The mixture A₂B₂C in a three-dimensional trap, with Gaussian forces

Two bosons A of mass 1, two bosons B of mass 1 and one particle C of mass 2 move in ℝ³, each with p²/2m + ½mx² (ħ = ω = 1). A pair at distance r has V = −4 exp(−r²/2.25) for AA, V = −8 exp(−r²/2.25) for AB, V = 2 exp(−r²/2.25) for AC, V = 0 for BB and V = 4 exp(−r²/2.25) for BC. E is the ground-state energy.

Bounds, including those on the pairs' levels, are rounded outwards (lower ones down, upper ones up); a tiny safety margin can shift even round values. The gap and percentages come from the printed numbers.

The total mass is 2 + 2 + 2 = 6. Post's identity makes H − 3/2 a sum of pair terms ½wp² + ½kr² + V, with k = mm′/6 and w = (m + m′)²/(6mm′). Bazley's projection certifies their levels.
pair | number | k | w | √(wk) | first order | level ≥
AA | 1 | 1/6 | 2/3 | 0.3333 | 0.5000 − 1.5408 | −1.9096
AB | 4 | 1/6 | 2/3 | 0.3333 | 0.5000 − 3.0816 | −4.9742
AC | 2 | 1/3 | 3/4 | 0.5000 | 0.7500 + 0.9295 | 1.4398
BB | 1 | 1/6 | 2/3 | 0.3333 | 0.5000 + 0 | 0.4999
BC | 2 | 1/3 | 3/4 | 0.5000 | 0.7500 + 1.8590 | 1.7798
So E ≥ 1.5 − 1.9096 − 4 × 4.9742 + 2 × 1.4398 + 0.4999 + 2 × 1.7798 = −13.3673.

The internal kinetic energy of A₂ and B₂ can be reshared, since any normalized mix of pᵢ − P/N, pⱼ − P′/N′ and two species' relative momentum is conjugate to r, with P and P′ their total momenta. A share s from N bosons of total mass M gives like pairs w = 4s/M, and n unlike pairs √w = Σ√(s(N − 1)²/Mn) + √((M + M′)²/6MM′n). A gives 0.329 (was 1/3) to AA, 0.663 (was 1/3) to AB and 0.008 (was 1/3) to AC; B gives 0.948 (was 1/3) to AB, 0.036 (was 1/3) to BB and 0.016 (was 1/3) to BC (0.73 s to optimize).
pair | w, rounded down | √(wk) | first order | level ≥
AA | 0.329 × 2 ≥ 0.65800 | 0.33116 | 0.4967 − 1.5479 | −1.9214
AB | [√(0.663 × 1/8) + √(0.948 × 1/8) + √(1/6)]² ≥ 1.0823 | 0.4247 | 0.6371 − 2.5688 | −4.2450
AC | [√(0.008 × 1/4) + √(1/3)]² ≥ 0.38697 | 0.35915 | 0.5387 + 1.1121 | 1.3145
BB | 0.036 × 2 ≥ 0.072000 | 0.10954 | 0.1643 + 0 | 0.1643
BC | [√(0.016 × 1/4) + √(1/3)]² ≥ 0.41036 | 0.36985 | 0.5548 + 2.1924 | 1.6498
Now E ≥ 1.5 − 1.9214 − 4 × 4.2450 + 2 × 1.3145 + 0.1643 + 2 × 1.6498 = −11.3085.

From above take exp(−½Σar²), with a = 0.74 for AA, 1 for AB, 0.11 for AC, 0.44 for BB and 0.066 for BC. A pair has ⟨r²⟩ = (3/2)R and ⟨exp(−r²/2.25)⟩ = (1 + R/2.25)^(−3/2), where R is its resistance in a network of conductances a. Modes within A have stiffness 2 × 0.74 + 2 × 1 + 1 × 0.11 = 3.59 and within B have stiffness 2 × 1 + 2 × 0.44 + 1 × 0.066 = 2.946. Energies are rounded up.
pair | R | (3/4)a(1/m + 1/m′) | (3/4)kR | ⟨V⟩ | all such pairs
AA | 2/3.59 ≈ 0.5571 | 1.1100 | 0.0697 | −2.8704 | −1.6907
AB | (1/2)/3.59 + (1/2)/2.946 + 1/4.0825 ≈ 0.55395 | 1.5000 | 0.0693 | −5.7505 | −16.7248
AC | (1/2)/3.59 + 1/0.347783 ≈ 3.0146 | 0.1238 | 0.7537 | 0.5588 | 2.8726
BB | 2/2.946 ≈ 0.6789 | 0.6600 | 0.0849 | 0 | 0.7449
BC | (1/2)/2.946 + 1/0.34053 ≈ 3.1063 | 0.0743 | 0.7766 | 1.0891 | 3.8800
With the centre of mass, E ≤ −9.4180.

So −11.3085 ≤ E ≤ −9.4180. The gap 1.8905 is 6.5% of the trial state's Σ|⟨V⟩| = 29.2, and resharing closed 52% of Post's. Gaussians of the unrounded widths overshoot the reshared levels by totals of 0.0065 for AA, 0.1166 for AB, 0.1886 for AC, 0.0001 for BB and 0.6300 for BC, leaving 0.9487 for the trial state's extra kinetic energy and rounding. Attraction wins, as E is below the free 7.5. Without the trap this state has internal energy −14.410 or less, so some of the atoms bind by themselves.

Changing only AB gives:
V for AB | A's share to AB | Post | reshared | upper
8 exp(−r²/2.25) | 0.075 | 11.839 | 12.468 | 15.842
−4 exp(−r²/2.25) | 0.494 | −1.109 | 0.035 | 1.505
−16 exp(−r²/2.25) | 0.798 | −40.008 | −36.356 | −33.868